An electron in a layer with a magnetic field and a Neumann wall: Temple and Lehmann bounds

In effective atomic units, H = −½ d²/dz² + 0.00125z² acts in the 1D continuum region 0 < z < 10, with ψ = 0 at z = 0 and ∂ψ/∂z = 0 at z = 10. A magnetic field B = 0.05 lies in the plane of the walls, and the momentum along them centres its parabola at z = 0. Enclose E, the second level.

Bounds, including intermediate ones, are rounded outwards (lower ones down, upper ones up). Gaps and percentages come from the printed numbers.

If E < ρ ≤ E₃, the third level, then (H − E)(H − ρ) ≥ 0. That gives Temple's E ≥ ⟨H⟩ − variance/(ρ − ⟨H⟩) whenever ⟨H⟩ < ρ. Since 0.00125z² ≥ 0, and the third level without it is at least 0.3084, E₃ ≥ 0.3084. Rounding down, take ρ = 0.3.

Put z = 10x and write ψ = f(x). On 0 < x < 1,
  Hf = [−f″ + 25x² f]/200.
The measure is dx, and f needs f(0) = 0 and f′(1) = 0. The first four basis functions are
  f₁ = 2x − x²,  Hf₁ = 1/100 + (1/4)x³ − (1/8)x⁴
  f₂ = 3x² − 2x³,  Hf₂ = −3/100 + (3/50)x + (3/8)x⁴ − (1/4)x⁵
  f₃ = 4x³ − 3x⁴,  Hf₃ = −(3/25)x + (9/50)x² + ½x⁵ − (3/8)x⁶
  f₄ = 5x⁴ − 4x⁵,  Hf₄ = −(3/10)x² + (2/5)x³ + (5/8)x⁶ − ½x⁷
i, j | ⟨fᵢ, fⱼ⟩ | ⟨fᵢ, Hfⱼ⟩ | ⟨Hfᵢ, Hfⱼ⟩
1, 1 | 8/15 | 173/4200 | 18659/5040000
1, 2 | 13/30 | 29/800 | 1051/288000
2, 2 | 13/35 | 4381/126000 | 12539/3080000
1, 3 | 38/105 | 2711/84000 | 1429/396000
2, 3 | 9/28 | 583/18000 | 789/192500
3, 3 | 2/7 | 21727/693000 | 877221/200200000
1, 4 | 13/42 | 209/7200 | 163/46200
2, 4 | 71/252 | 173/5775 | 104747/25740000
3, 4 | 23/90 | 23/770 | 148691/32760000
4, 4 | 23/99 | 2105/72072 | 39229/8008000

The 2×2 secular equation ε² − 0.235190ε + 0.0114489 ≈ 0 has roots 0.068813 and 0.16638 (rounded up), so E ≤ 0.16638. Lehmann's vector, which maximizes the Temple bound, is near
  f = 3f₁ − 4f₂ = 6x − 15x² + 8x³,
  Hf = 3/20 − (6/25)x + (3/4)x³ − (15/8)x⁴ + x⁵,
with ⟨H⟩ = 3593/21600 ≈ 0.1663 and variance 0.004046. Subtracting 0.004046/0.1337 ≈ 0.0303 gives E ≥ 0.1360.
The 3×3 secular equation ε³ − 0.6185916ε² + 0.1013382ε − 0.004344433 ≈ 0 has roots 0.067980, 0.16629 and 0.38433 (rounded up), so E ≤ 0.16629. Lehmann's vector is near
  f = 5f₁ − f₂ − 7f₃ = 10x − 8x² − 26x³ + 21x⁴,
  Hf = 2/25 + (39/50)x − (63/50)x² + (5/4)x³ − x⁴ − (13/4)x⁵ + (21/8)x⁶,
with ⟨H⟩ ≈ 0.170428 and variance 0.0023235. Subtracting 0.0023235/0.12957 ≈ 0.017932 gives E ≥ 0.1524.
The 4×4 secular equation ε⁴ − 1.37238ε³ + 0.559671ε² − 0.0784034ε + 0.00315134 ≈ 0 has roots 0.067886, 0.16267, 0.36951 and 0.77233 (rounded up), so E ≤ 0.16267. Lehmann's vector is near
  f = 11f₁ + 5f₂ − 42f₃ + 21f₄ = 22x + 4x² − 178x³ + 231x⁴ − 84x⁵,
  Hf = −1/25 + (267/50)x − (693/50)x² + (223/20)x³ + ½x⁴ − (89/4)x⁵ + (231/8)x⁶ − (21/2)x⁷,
with ⟨H⟩ ≈ 0.162778 and variance 7.226e-5. Subtracting 7.226e-5/0.1372 ≈ 0.000527 gives E ≥ 0.162251.

More polynomials close the gap, which is given relative to Δ = E₃ − E ≈ 0.190:
functions | Ritz upper | Temple with Ritz's vector | Lehmann lower | gap/Δ | seconds
2 | 0.167 | 0.135 | 0.136 | 0.16 | 0.004
3 | 0.167 | 0.139 | 0.153 | 0.074 | 0.003
4 | 0.16267 | 0.16209 | 0.16228 | 0.0021 | 0.004
5 | 0.16265 | 0.16181 | 0.16229 | 0.0019 | 0.005
7 | 0.1626149 | 0.1626089 | 0.1626124 | 1.3e-5 | 0.009
9 | 0.1626147495 | 0.1626147360 | 0.1626147449 | 2.4e-8 | 0.01

The lower bound that each floor gives, with four functions (the last is min Hψ/ψ for a polynomial with two nodes):
floor | ρ | Lehmann
potential's minimum | 0.3084 | 0.162318
local energy | 0.352 | 0.162442
At ρ = 0.3, raising the lower bound from 0.16228 to 0.1626147449 closes 86% of the 4-function gap.

Local-energy bounds on the same level with ∂ψ/∂z = −σψ at z = 10:
σ | lower | upper
0 | 0.16261 | 0.16262
0.1 | 0.17361 | 0.17362
1 | 0.21379 | 0.21380
∞ (ψ = 0) | 0.23822 | 0.23823